Is the CCSD density matrix that of any state? Formamidine (H₂NCHNH) with C–N1 at 2 Å, (6e, 6o)

The model geometry is C1, with these bond lengths in Å: C–N1 1.36; C–N2 1.26; N1–H1 1.01; N1–H2 1.00; C–H3 1.09; N2–H4 1.02. Angles: N2–C–N1 128°, H3–C–N1 114°, H1–N1–C 119°, H2–N1–C 121°, H4–N2–C 114°. Dihedrals: N2–C–N1–H1 −8°, H2–N1–C–N2 −172°, H4–N2–C–N1 2°, H3–C–N1–H1 174°. From there C–N1 is set to 2 Å, the pieces moving rigidly. H is the Coulomb Hamiltonian of 6 electrons in the 6 natural orbitals of a singlet CASSCF/cc-pVDZ solution, with 9 inner orbitals kept full. This finite model is defined by its integrals in double precision, and its lower bounds say nothing about the continuum.

Orbitals (main atomic weights):
1: σ(C–H3); H3 1s 42%, C 2p 33%
2: π(C–N2); N2 2p 56%, C 2p 43%
3: σ(C–N1); N1 2p 49%, C 2p 30%
4: σ*(C–N1); C 2p 35%, N1 2p 31%, C 2s 16%
5: π*(C–N2); C 2p 55%, N2 2p 43%
6: σ*(C–H3); H3 1s 52%, C 2p 30%

The determinant Φ with occupations |222000⟩ lies at −148.9614 hartree. E is H's lowest singlet eigenvalue, in millihartree (mEh) from there, and −E will be called the correlation energy. Which positivity conditions do the CCSD moments break, and does that take the CCSD energy below E?

Energy bounds are rounded outwards (lower ones down, upper ones up), and the Hartree–Fock, MP2, CCSD and CCSD(T) energies towards E. The bounds' gaps, and the percentages that follow, come from the printed numbers.

⟨H⟩ is linear in the one- and two-electron density matrices (the moments), so its minimum under conditions that every state obeys is a lower bound, here certified in interval arithmetic. The minimizing moments are called the optimum. With annihilators a, occupations n = a†a and their total N, ⟨B†B⟩ ≥ 0 for any linear combination B of monomials aa (D), a†a† (Q) or a†a (G). For aaa (T1) or a†aa (T2), the three-electron terms cancel in ⟨B†B + BB†⟩ ≥ 0. The moments are spin-invariant, and obey the sum rules ⟨X(N − 6)⟩ = ⟨XS_z⟩ = 0 for X = 1 or a†a.

Full CI (175 singlet functions) gives a state Ψ with the leading weights |222000⟩ 0.904, |220200⟩ 0.040, |202020⟩ 0.036, |022002⟩ 0.0058, |211110⟩ 0.0019, |200220⟩ 0.0017. Ψ proves E ≤ −95.881 and is numerically exact, so a lower bound's gap to that is its own slack. MP2, CCSD (iterated from the CISD amplitudes) and CCSD(T) are floating-point values for the same H, on the restricted Hartree–Fock solution that Φ relaxes to. Its HOMO–LUMO gap is 0.69 hartree. In mEh from Φ, it lies at −0.497, MP2 at −59.489, CCSD at −95.469 and CCSD(T) at −95.793.

The CCSD moments are symmetrized matrix elements between its left (Λ) and right states. They obey the sum rules and give its energy, but since the two states differ, squares need not be positive. Like the optima, they are uncertified. In this selection, n with no arrow counts both spins.
rounded mean of | Ψ | CCSD | DQG+T1+T2 | DQG
n₁ | 1.979 | 1.980 | 1.979 | 1.975
n₂ | 1.915 | 1.916 | 1.915 | 1.908
n₃ | 1.907 | 1.908 | 1.907 | 1.904
n₄ | 0.094 | 0.093 | 0.095 | 0.098
n₅ | 0.085 | 0.085 | 0.086 | 0.092
n₆ | 0.018 | 0.018 | 0.018 | 0.022
a†₄↑a†₄↓a₃↓a₃↑ | −0.200 | −0.200 | −0.200 | −0.204
a†₅↑a†₅↓a₂↓a₂↑ | −0.190 | −0.190 | −0.191 | −0.196
a†₆↑a†₆↓a₁↓a₁↑ | −0.080 | −0.080 | −0.080 | −0.088

An eigenvalue is the least value of a condition's mean square over B with coefficients of norm 1. For the CCSD moments:
condition | eigenvalue | its operator B
D | −0.00013 | 0.66 a₅↓a₄↑ − 0.66 a₅↑a₄↓ − 0.26 a₅↓a₅↑ + 0.15 a₆↓a₅↑ − 0.15 a₆↑a₅↓ + …
Q | −0.00017 | 0.69 a†₂↑a†₂↓ − 0.54 a†₃↑a†₃↓ + 0.29 a†₁↑a†₃↓ − 0.29 a†₁↓a†₃↑ − 0.18 a†₁↑a†₁↓ + …
G | −0.00035 | 0.49 a†₂↑a₅↑ − 0.49 a†₂↓a₅↓ − 0.46 a†₃↑a₄↑ + 0.46 a†₃↓a₄↓ + 0.13 a†₁↑a₄↑ + …
T1 | above −10⁻⁵ | –
T2 | −0.00027 | 0.46 n₅↓a₂↑ + 0.44 n₅↑a₂↑ − 0.29 n₂↓a₂↑ − 0.28 n₄↓a₃↑ − 0.27 n₄↑a₃↑ + …

CCSD violates D, for example on orbitals 4 [σ*(C–N1)] and 5 [π*(C–N2)]. For B = a₅↑a₄↑, B†B = n₄↑n₅↑ has the mean 0.001946 in Ψ, but −0.000003 in CCSD.

CCSD violates G, for example on orbitals 1 [σ(C–H3)], 2 [π(C–N2)], 4 [σ*(C–N1)], 5 [π*(C–N2)] and 6 [σ*(C–H3)]. Take B₁ = a†₅↑a₁↓, B₂ = a†₄↑a₁↓ and B₃ = a†₂↑a₆↓.
rounded mean of | Ψ | CCSD
B₁†B₁ = n₁↓(1−n₅↑) = n₁↓ − n₁↓n₅↑ | 0.948432 | 0.948321
B₂†B₂ = n₁↓(1−n₄↑) = n₁↓ − n₁↓n₄↑ | 0.944236 | 0.944420
B₃†B₃ = (1−n₂↑)n₆↓ = n₆↓ − n₂↑n₆↓ | 0.000934 | 0.000529
B₁†B₂ = −n₁↓a†₄↑a₅↑ | −0.000038 | −0.000062
B₁†B₃ = a†₁↓a₅↑a†₂↑a₆↓ = a†₁↓a†₂↑a₆↓a₅↑ | 0.022461 | 0.022227
B₂†B₃ = a†₁↓a₄↑a†₂↑a₆↓ = a†₁↓a†₂↑a₆↓a₄↑ | 0.003337 | 0.003295
For B = 5B₁ + B₂ − 213B₃, the last column gives ⟨B†B⟩ = 25×0.948321 + 0.944420 + 45369×0.000529 − 10×0.000062 − 2130×0.022227 − 426×0.003295 = −0.095154, against 17.765810 in Ψ.

The lower bounds L are:
conditions | L | gap over −E | seconds
DQ | −235.647 | 146% | 0.2
DQG | −101.982 | 6.4% | 0.3
DQG+T1 | −96.929 | 1.1% | 0.5
DQG+T1+T2 | −96.013 | 0.14% | 2.7
Each comes with an identity ⟨H⟩ − L = a sum of squares, which holds for any moments that obey the sum rules. Split by condition, the certificates found give, in mEh:
certificate | moments | D | Q | G | T1 | T2 | rounding | ⟨H⟩ − L
DQ | Ψ | 75.568 | 64.198 | – | – | – | 0.000 | 139.766
DQ | CCSD | 75.434 | 64.744 | – | – | – | 0.000 | 140.178
DQG | Ψ | 0.777 | 1.067 | 4.256 | – | – | 0.001 | 6.101
DQG | CCSD | 0.724 | 1.107 | 4.681 | – | – | 0.001 | 6.513
DQG+T1 | Ψ | 0.052 | 0.032 | 0.588 | 0.375 | – | 0.001 | 1.048
DQG+T1 | CCSD | 0.041 | 0.012 | 0.988 | 0.419 | – | 0.000 | 1.460
DQG+T1+T2 | Ψ | 0.002 | 0.002 | 0.071 | 0.004 | 0.053 | 0.000 | 0.132
DQG+T1+T2 | CCSD | 0.014 | 0.003 | 0.184 | 0.009 | 0.335 | −0.001 | 0.544

CCSD is at least 0.412 mEh above E (about 0.43% of −E), although no state has its moments. CCSD(T) is at least 0.088 mEh above E (about 0.092% of −E). MP2 is at least 36.392 mEh above E (about 38% of −E).